Band bottom of a hexagonal array of dots and antidots with space group P6̄m2

A particle in the infinite continuum has H = −∇²/(4π²) + V. The cell is spanned by two unit vectors 120° apart and a perpendicular one of length 0.8. With centres in fractional coordinates, V = 0.3 in a ball of radius 0.21 centred at (0, 0, 1/2); V = −0.3 in a ball of radius 0.15 centred at (1/3, 2/3, 0); and V = 0 elsewhere. Bound its least energy E₀.

Bounds are rounded outwards (lower ones down, upper ones up), and each term in a sum's upper bound is rounded up. Percentage widths come from the printed numbers.

The balls fill f = (4π/3)×0.21³/(0.8×√3/2) ≈ 0.05599 and (4π/3)×0.15³/(0.8×√3/2) ≈ 0.020405 of the cell. So ⟨V⟩ ≈ 0.010676, its variance is σ² ≈ 0.006762, and −0.3 ≤ E₀ ≤ 0.01068. Wave vectors are listed in the reciprocal basis, so exp(2πi G·r) is periodic for integers G = (h, j, l), and |G|² = (4/3)[h² + hj + j² + 1.171875l²]. The ground state is periodic, and every wave but the constant has kinetic energy t = |G|² ≥ 4/3. Temple's bound is ⟨V⟩ − σ²/(4/3 − 0.3 − ⟨V⟩) ≥ 0.00406. Capping all those t at 4/3 lowers H to 4/3 + V minus 4/3 times the projector on the constant. So E is a lower bound if 4/3 + V − E is positive, with harmonic mean at least 4/3. At E = 0.00581 that mean is 1/(0.05599/(4/3 + 0.29419) + 0.020405/(4/3 − 0.30581) + 0.923605/(4/3 − 0.00581)) ≈ 1.333341.

The Fourier coefficients are V(G) = Σ V f F S, where F = 3(sin x − x cos x)/x³ at x = 2π|G| × radius, and S is the mean of exp(−2πi G·r) over the centres. Let w sum |V(G)|² over a set of equivalent G, so that by Parseval the w total σ². Off the constant, H ≥ t − 0.3, so by the Schur complement any E below 31/30 with Σ w/(t − 0.3 − E) ≤ ⟨V⟩ − E is a lower bound. Try E = 0.00763, with F and w calculated from unrounded values:

G | count | t | x | F | S | w | w/(t − 0.30763) ≤
(1, 0, 0) | 6 | 4/3 | 1.52, 1.09 | 0.786, 0.886 | 1, −0.5 − 0.866i | 0.00165345 | 0.001613
(0, 0, 1) | 2 | 1.5625 | 1.65, 1.18 | 0.753, 0.868 | −1, 1 | 0.0006454 | 0.000515
(1, 0, 1) | 12 | 139/48 | 2.25, 1.60 | 0.579, 0.765 | −1, −0.5 − 0.866i | 0.0008505 | 0.000329
(1, 1, 0) | 6 | 4 | 2.64, 1.88 | 0.456, 0.687 | 1, 1 | 7.17×10⁻⁵ | 0.000020
(2, 0, 0) | 6 | 16/3 | 3.05, 2.18 | 0.332, 0.600 | 1, −0.5 + 0.866i | 0.0003898 | 0.000078
(1, 1, 1) | 12 | 5.5625 | 3.11, 2.22 | 0.313, 0.586 | −1, 1 | 0.0009367 | 0.000179
(0, 0, 2) | 2 | 6.25 | 3.30, 2.36 | 0.259, 0.544 | 1, 1 | 2.09×10⁻⁶ | 0.000001
(2, 0, 1) | 12 | 331/48 | 3.46, 2.47 | 0.214, 0.507 | −1, −0.5 + 0.866i | 0.000137 | 0.000021

The remaining 0.002075, or 31% of σ², has t ≥ 91/12 and adds at most 0.000286. The total, 0.003042, is under ⟨V⟩ − E ≥ 0.003046, so E₀ ≥ 0.00763, which beats 0.00581.

Now keep all waves below t = Λ, and write [g] for a function's matrix in them. Schur's bound subtracts ([V²] − [V]²)/(Λ − 0.3 − E) from [V]. Capping the kinetic energy at Λ replaces [V] by [1/(Λ + V − E)]⁻¹ − Λ + E, since a positive g is at least [1/g]⁻¹. Either way, E is a lower bound if t plus that matrix has no eigenvalue below E.

waves | Λ | Ritz (upper) | Schur | capped | width/(⟨V⟩ − E₀) | time
1 | 4/3 | 0.0107 | 0.0041 | 0.0058 | 222% | 4 ms
21 | 4 | 0.00883 | 0.00789 | 0.00795 | 40% | 7 ms
47 | 6.90 | 0.00859 | 0.00825 | 0.00827 | 15% | 13 ms
149 | 14.1 | 0.00850 | 0.00839 | 0.00839 | 5.0% | 86 ms
393 | 26.9 | 0.008479 | 0.008439 | 0.008440 | 1.8% | 0.6 s
977 | 148/3 | 0.008472 | 0.008455 | 0.008455 | 0.77% | 11 s

So 0.008455 ≤ E₀ ≤ 0.008472. The table's percentages take ⟨V⟩ − E₀ as 0.002204. From 149 waves on, the width falls about as Λ^−1.5. The Ritz state has kinetic energy 0.0021, and 4.6% and 2.4% of its weight in the two sets of balls, which fill 5.6% and 2.0%.

Second-order perturbation theory has Σw/t ≈ 0.001240 + 0.000413 + 0.000294 + 0.000018 + 0.000073 + 0.000168 + 3×10⁻⁷ + 0.000020, plus at most 0.000274. Its energy, in [0.00817, 0.00845], is provably too low.

At other strengths:

V scaled by | ⟨V⟩ | capped, one wave | E₀ from 393 waves
−1 | −0.01068 | −0.01639 | [−0.013184, −0.013142]
0.25 | 0.00267 | 0.00235 | [0.002523, 0.002527]
1 | 0.01068 | 0.00581 | [0.008440, 0.008479]
4 | 0.04270 | −0.10375 | [0.01016, 0.01080]